A renormalized lower bound for a spin-½ chain with YIY, XZ, ZX and X terms

Each site n ∈ ℤ has a spin ½, with Pauli matrices Xₙ, Yₙ, Zₙ, and

H = Σₙ [−YₙYₙ₊₂ + 0.75 (XₙZₙ₊₁ + ZₙXₙ₊₁) − 0.5 Xₙ].

Bound the ground-state energy per site, e, by consistent marginals that a matrix-product tensor compresses.

Bounds are rounded outwards (lower ones down, upper ones up). Gaps come from the printed numbers.

Take the matrix-product state with A(↑) = [[5, −5], [5, 3]] and A(↓) = [[10, 2], [−2, 4]]. On the entries 11, 12, 22 of a symmetric M, its transfer map M → ΣAMAᵀ is [[125, −10, 29], [5, 26, −7], [29, 14, 25]], with leading eigenvalue 132.63. Contracting with the left and right fixed points [[0.785, −0.023], [−0.023, 0.215]] and [[0.785, 0.023], [0.023, 0.215]] (shown rounded) gives ⟨YₙYₙ₊₂⟩ = 0.3048, ⟨XₙZₙ₊₁⟩ = −0.5161, ⟨ZₙXₙ₊₁⟩ = −0.5161 and ⟨Xₙ⟩ = 0.6082, so e ≤ −1.3830. Bond dimension χ = 48 gives e ≤ −1.4066. The best product state found has −1.1429, which puts the correlation energy at about 0.2637. Gaps to −1.4066, in brackets below, are fractions of that.

Minimizing the energy over density matrices of a window whose left and right marginals agree gives e ≥ −1.686 on 3 sites (106%), −1.558 on 4 (57%), −1.486 on 5 (30%), −1.460 on 6 (20%) and −1.443 on 7 (14%), the last in 2 s.

Beyond six sites, keep only ω = (1⊗W⊗1)ρ(1⊗W⊗1)ᵀ, of side 4χ², where W sends the inner spins to the product of their matrices: ↑↑ → [[0, −40], [40, −16]], ↑↓ → [[60, −10], [44, 22]], ↓↑ → [[60, −44], [10, 22]], ↓↓ → [[96, 28], [−28, 12]], and so on. If R and L multiply in one more spin's matrix on the right and on the left, the next length's ω′ ⪰ 0 has tr_right ω′ = (1⊗R)ω(1⊗R)ᵀ and tr_left ω′ = (L⊗1)ω(L⊗1)ᵀ. The true state meets all these conditions whatever the tensor, so each entry below is a lower bound on e. A column ends when it stalls, closes the gap or reaches a preset length.

sites | side of ρ | the tensor above | a χ = 3 tensor with energy −1.3996 | a χ = 4 tensor with energy −1.4052
8 | 256 | −1.433 (10%), 0.2 s | −1.433 (10%), 0.4 s | −1.433 (10%), 2 s
12 | 4096 | −1.420 (5.1%), 0.2 s | −1.417 (3.9%), 1 s | −1.4160 (3.6%), 9 s
16 | 65536 | −1.4163 (3.7%), 0.3 s | −1.4127 (2.3%), 2 s | −1.4111 (1.7%), 18 s
24 | 2²⁴ | −1.4154 (3.3%), 0.5 s | −1.4109 (1.6%), 3 s | −1.4082 (0.61%), 31 s
32 | 2³² | −1.4154 (3.3%), 0.6 s | −1.4107 (1.6%), 5 s | not run

Compression leaves a gap of 0.0016 at best in this table, 23 times smaller than the 0.0364 of seven full sites. A random χ = 2 tensor gives −1.453 (18%) on 12 sites. Altogether −1.4082 ≤ e ≤ −1.4066. The lower bound comes from the table's entry for 24 sites and χ = 4, and the upper from the state with χ = 48, by separate certificates that are not printed.

uncertified mean | optimum on 24 sites, χ = 4 | a trial state of large χ
YₙYₙ₊₂ | 0.4176 | 0.4024
XₙZₙ₊₁ | −0.4899 | −0.4958
ZₙXₙ₊₁ | −0.4899 | −0.4958
Xₙ | 0.5115 | 0.5212